A biaxial molecular magnet of spin 10 in a tilted field: bounds from sums of squares

A giant spin has the anisotropy D S_z² + E′(S_x² − S_y²), with D = −1 and E′ = 0.1, so that z is its easy axis and x its hard one. The Zeeman field is (5, 0, 2). On the 21 states of S = 10, with [S_x, S_y] = iS_z,
H = 0.1 S_x² − 0.1 S_y² − S_z² − 5 S_x − 2 S_z.
Bound the lowest eigenvalue E.

Bounds are rounded outwards (lower ones down, upper ones up). Gaps and percentages come from the printed numbers, unless stated otherwise.

A coherent state along the unit vector n has ⟨S_x²⟩ = 95 n_x² + 5, so ⟨H⟩ = 9.5 n_x² − 9.5 n_y² − 95 n_z² − 50 n_x − 20 n_z − 5. At n = (0.218, 0, √0.952476), E ≤ −125.4527. At the unrounded minimum the curvatures of ⟨H⟩/S are 19.149 and 21.957, so harmonic fluctuations would lower its −125.45272 by (√21.957 − √19.149)²/4, to −125.47673 (uncertified). With m the projection on the unrounded best n, the states m = 9 and 8 lie 20.6 and 39.3 above m = 10, and |⟨10|H|8⟩| ≈ 1.02. Mixing m ≥ 8 gives E ≤ −125.47919 and m ≥ 6 gives E ≤ −125.47936.

Berezin–Lieb. H is an integral over coherent-state projectors, which resolve the identity, of a function found by S_x → 11 n_x and S_x² → 11·11.5 n_x² − 5.5. So E is at least that function's minimum on the sphere. The function is 12.65 n_x² − 12.65 n_y² − 126.5 n_z² − 55 n_x − 22 n_z + 5.5. Adding 137.6826 (n² − 1) and completing squares, E ≥ 5.5 − 137.6826 − 27.5²/150.3326 − 11²/11.1826 ≥ −148.0335.

Real squares. Adding 1.097 times the Casimir S_x² + S_y² + S_z² = 110 gives H + 120.67 = 1.197 S_x² + 0.997 S_y² + 0.097 S_z² − 5 S_x − 2 S_z. Completing each square, E ≥ −120.67 − 2.5²/1.197 − 1²/0.097 ≥ −136.2007. Equality would need the sharp values S_x ≈ 2.09, S_y = 0 and S_z ≈ 10.3, against ΔS_x ΔS_y ≥ |⟨S_z⟩|/2 ≈ 5.15.

Complex squares are positive too, and bring in the commutators:
A = 1.14903 S_x + 1.04315 iS_y − 2.495045, A†A = 1.3202699409 S_x² + 1.0881619225 S_y² − 5.7337631127 S_x − 1.1986106445 S_z + 6.225249552025,
B = 0.04903 S_z − 0.00991 iS_y − 0.478425, B†B = 0.0000982081 S_y² + 0.0024039409 S_z² − 0.0004858873 S_x − 0.0469143555 S_z + 0.228890480625.
With 1.04903 times the Casimir,
H + 115.3933 = 1.14903 S_x² + 0.94903 S_y² + 0.04903 S_z² − 5 S_x − 2 S_z = A†A/1.14903 + B†B/0.04903 + r S_y² − 2.495045²/1.14903 − 0.478425²/0.04903,
where r = 0.94903 − 1.04315²/1.14903 − 0.00991²/0.04903 ≈ 4.2×10⁻⁷ > 0. So E ≥ −115.3933 − 2.495045²/1.14903 − 0.478425²/0.04903 ≥ −125.47951.

Diagonalization gives E ≤ −125.479361, which is about 0.0266 below the best coherent state's −125.45272. Gaps are shares of that 0.0266. The ground state's unrounded moments give ⟨A†A/1.14903⟩ ≈ 1.2×10⁻⁶, ⟨B†B/0.04903⟩ ≈ 0.00014 and ⟨r S_y²⟩ ≈ 2.3×10⁻⁶. The harmonic estimate is too high by 9.9%. The best sums of squares of polynomials of degree d in the spin give these bounds, beside the (uncertified) moments of their dual solutions. Each row has its own certificate, which isn't printed, so d = 1 can beat the rounded squares above.
d | operators | E ≥ | gap | ⟨S_x²⟩ | ⟨S_y²⟩ | ⟨S_z²⟩ | ⟨S_x⟩ | ⟨S_z⟩ | time
1 | 4 | −125.479504 | 0.54% | 9.15 | 5.38 | 95.48 | 2.17 | 9.76 | 20 ms
2 | 9 | −125.479362 | 0.0038% | 9.15 | 5.37 | 95.48 | 2.17 | 9.76 | 60 ms
exact | – | −125.479362 | – | 9.15 | 5.37 | 95.48 | 2.17 | 9.76 | –

For other spins, with the linear terms multiplied by S/10, the energy, that scale and each method's gap are below. The row S = 10 uses the figures above, and the others unrounded ones.
S | E ≤ | scale | Berezin–Lieb | real squares | d = 1 | d = 2
5/2 | −7.9042 | 0.00638 | 100117% | 41589% | 18716% | 6.2%
5 | −31.4448 | 0.0131 | 89683% | 40677% | 0.012% | ≤0.01%
10 | −125.4793 | 0.0266 | 84790% | 40306% | 0.54% | 0.0038%
20 | −501.3545 | 0.0536 | 82241% | 40057% | 0.39% | ≤0.01%
40 | −2004.3264 | 0.108 | 81056% | 39972% | 0.22% | ≤0.01%